Temple and Schur bounds for Fe₄ as a square

All 4 sites are Fe³⁺ (s = 5/2). H = Σ J Sᵢ·Sⱼ over 4 bonds (model values, cm⁻¹):
J = 24 on 1–4
J = 20 on 1–2, 2–3, 3–4
Bound E(S), the lowest energy of total spin S, and find the ground state's spin.

Bounds are rounded outwards (lower ones down, upper ones up), and the squared elements w and the terms of Schur's sum are rounded up. Errors and differences come from the printed numbers.

With S(…) summing spins, H is H₀ = 20 S(1,3)·S(2,4) plus V = 4 S₁·S₄. If S(1,3) and S(2,4) have spins a and b, H₀ has Kambe's levels ε = −10 a(a+1) − 10 b(b+1) + 10 S(S+1). Also 4 S₁·S₄ ≥ −4×(5/2)×(5/2 + 1) = −35.

By Weyl, a sector's nth level is at least its nth ε − 35; ρ is this bound for n = 2. Its first Kambe state has ⟨H⟩ = η ≥ E, where each bond of V adds J × projection factors × the dot product of the groups it joins. V's squared elements w to other states follow from 6j symbols, and only nonzero ones are listed. Temple gives E ≥ η − Σw/(ρ − η) if η < ρ. The Schur complement gives E ≥ L if L < ρ and Σ w/(ε − 35 − L) ≤ η − L.

S = 0, 6 multiplets: (a, b) = (5, 5) at ε = −600, (4, 4) at −400, (3, 3) at −240, (2, 2) at −120, …
  η = −600 + 4×(1/2)×(1/2)×(−30) = −630, and ρ = −435.
  To (4, 4) at −400: w = 4²×275/144 < 30.556
  Temple: E ≥ −630 − 30.556/195 ≥ −630.157.
  Schur: L = −630.157 works, as 30.556/195.157 ≤ 0.15658 ≤ 0.157.

S = 1, 15 multiplets: (a, b) = (5, 5) at ε = −580, (4, 5) at −480, (5, 4) at −480, (4, 4) at −380, …
  η = −580 + 4×(1/2)×(1/2)×(−29) = −609, and ρ = −515.
  To (4, 5) at −480: w = 4²×3/8 = 6
  To (5, 4) at −480: w = 4²×3/8 = 6
  To (4, 4) at −380: w = 4²×11/6 < 29.34
  Temple: E ≥ −609 − 41.34/94 ≥ −609.440.
  Schur: L = −609.279 works, as 6/94.279 + 6/94.279 + 29.34/194.279 ≤ 0.0637 + 0.0637 + 0.1511 = 0.2785 ≤ 0.279.

Diagonalization certifies −630.145589 ≤ E(0) ≤ −630.145588. Errors from that upper end, relative to η − E ≈ −630 + 630.145588 = 0.145588, with Schur and Ritz keeping the lowest Kambe states exactly:
  Weyl: ≥ −635 (3334%)
  Temple: ≥ −630.157 (7.8%)
  1 state: ≥ −630.157 (7.8%), ≤ −630 (100%)
  2 states: ≥ −630.145601 (<0.01%), ≤ −630.14540 (0.13%)
Second-order perturbation theory, −630 − 30.556/200 ≈ −630.1528, is too low by 5.0% of η − E.

For other spins Weyl gives E(2) ≥ −575 from (5, 5), E(3) ≥ −515 from (5, 5), E(4) ≥ −435 from (5, 5), and no less for the rest. So S = 0 is lowest, by between −609.279 + 630.145588 = 20.866588 and −609 + 630.145589 = 21.145589 cm⁻¹.